Anisotropic two-mode Rabi model: lowest level of a sector

A doublet (σz = ±1, σ₊ = σ₋† = |↑⟩⟨↓|) couples to untruncated oscillators a and b. In units of a's quantum,
H = a†a + 0.5b†b + 0.25σz + 0.25(abσ₊ + a†b†σ₋) + 0.2(a†b†σ₊ + abσ₋).
Enclose the lowest energy E among the states that H connects to |0,0,↑⟩ (no quanta in a, none in b).

Bounds are rounded outwards (lower ones down, upper ones up). Gaps, misses and percentage errors come from the printed numbers.

abσ₋ annihilates |0,0,↑⟩, and a†b†σ₋ and a†b†σ₊ alternately generate |0,0,↑⟩, |1,1,↓⟩, |2,2,↑⟩, |3,3,↓⟩, |4,4,↑⟩, …. In this chain d(n) = ⟨n|H|n⟩ and β(n) = ⟨n−1|H|n⟩², counting sites from 0.
|2j,2j,↑⟩: d(2j) = 2j + 0.5(2j) + 0.25 = 3j + 0.25, β(2j) = 0.04(2j)².
|2j+1,2j+1,↓⟩: d(2j+1) = (2j+1) + 0.5(2j+1) − 0.25 = 3j + 1.25, β(2j+1) = 0.0625(2j+1)².
Thus d = 0.25, 1.25, 3.25, 4.25, 6.25, 7.25, 9.25, 10.25, … and β = 0, 0.0625, 0.16, 0.5625, 0.64, 1.5625, 1.44, 3.0625, ….

For any weight q > 0, a link can lower the energy by at most qψ(n)² + (β/q)ψ(n−1)², by a completed square. So H ≥ diag R, with R(n) = d(n) − q(n) − β(n+1)/q(n+1) and q(0) = 0. The weights q(2j) = 1.25(2j) and q(2j+1) = 2j+1 give
R(2j) = 3j + 0.25 − 1.25(2j) − 0.0625(2j+1) = 0.375j + 0.1875,
R(2j+1) = 3j + 1.25 − (2j+1) − 0.032(2j+2) = 0.936j + 0.186.
So R = 0.1875, 0.186, 0.5625, 1.122, 0.9375, … and E ≥ R(1) = 0.186.

Now keep sites 0 to 3 exact. For the tail, q(2j) = 1.25(2j) and q(2j+1) = 1.25(2j+1) give
R(2j) = 3j + 0.25 − 1.25(2j) − 0.05(2j+1) = 0.4j + 0.2,
R(2j+1) = 3j + 1.25 − 1.25(2j+1) − 0.032(2j+2) = 0.436j − 0.064.
Beyond site 3, R(n) ≥ R(5) = 0.808 ≥ x = 0.1878, so there the pivots of H − x, eliminated inwards by p(n) = d(n) − x − β(n+1)/p(n+1), are at least q(n). From q(4) = 5, rounding down:
p(3): 4.0622 − 0.64/5 → 3.9342
p(2): 3.0622 − 0.5625/3.9342 → 2.9192
p(1): 1.0622 − 0.16/2.9192 → 1.0073
p(0): 0.0622 − 0.0625/1.0073 → 0.0001
All are positive, so E ≥ 0.1878. The state ψ = (100, −25, 3, −1) has Σψ² = 10635 and Σdψ² = 2500 + 781.25 + 29.25 + 4.25 = 3314.75, and the links subtract 2(2500√0.0625 + 75√0.16 + 3√0.5625) ≥ 1314.5, so ⟨H⟩ ≤ (3314.75 − 1314.5)/10635 ≤ 0.1881.

The coupling lowers the level by S = d(0) − E ≈ 0.0621. Each row is a separate certificate, whose pivots keep more digits than the worked ones.
last site kept | lower (pivots) | upper (chain cut there) | gap/S | time
1 | 0.1874 | 0.1910 | 0.058 | 3 ms
2 | 0.18794 | 0.18810 | 0.0026 | 4 ms
3 | 0.1879491 | 0.1879541 | 8.1e-5 | 4 ms
4 | 0.18794987 | 0.18795006 | 3.1e-6 | 3 ms
5 | 0.1879498954 | 0.1879499000 | 7.4e-8 | 3 ms

The bound 0.186 misses by 3.1% of S, of which 95.3% is ⟨R⟩ − R(1) and 4.7% the dropped squares. Uncertified, ⟨a†a⟩ ≈ 0.0603, ⟨b†b⟩ ≈ 0.0603 and ⟨σz⟩ ≈ 0.884.

Second-order perturbation theory about site 0 gives 0.25 − 0.0625/1 ≈ 0.187500, which is too low by 0.72% of S. Fourth order adds (0.0625/1²)(0.0625/1 − 0.16/3) ≈ 0.000573, and the sum, 0.188073, is too high by 0.20% of S. Without the even links (rotating-wave approximation) the lowest level is in the pair |0,0,↑⟩, |1,1,↓⟩, at 0.75 − √(0.5² + 0.0625) ≈ 0.1910, which is too high by 4.9% of S.

With the couplings scaled by λ, new round weights, and the miss and S taken from each row's upper bound:
λ | bound from the least R | E | its miss/S
0.25 | 0.24375 | [0.24609, 0.24610] | 60%
0.5 | 0.22500 | [0.23440, 0.23441] | 60%
1.5 | 0.0625 | [0.1109, 0.1110] | 35%
2 | −0.00600 | [0.00169, 0.00170] | 3.1%
3 | −0.500 | [−0.369, −0.368] | 21%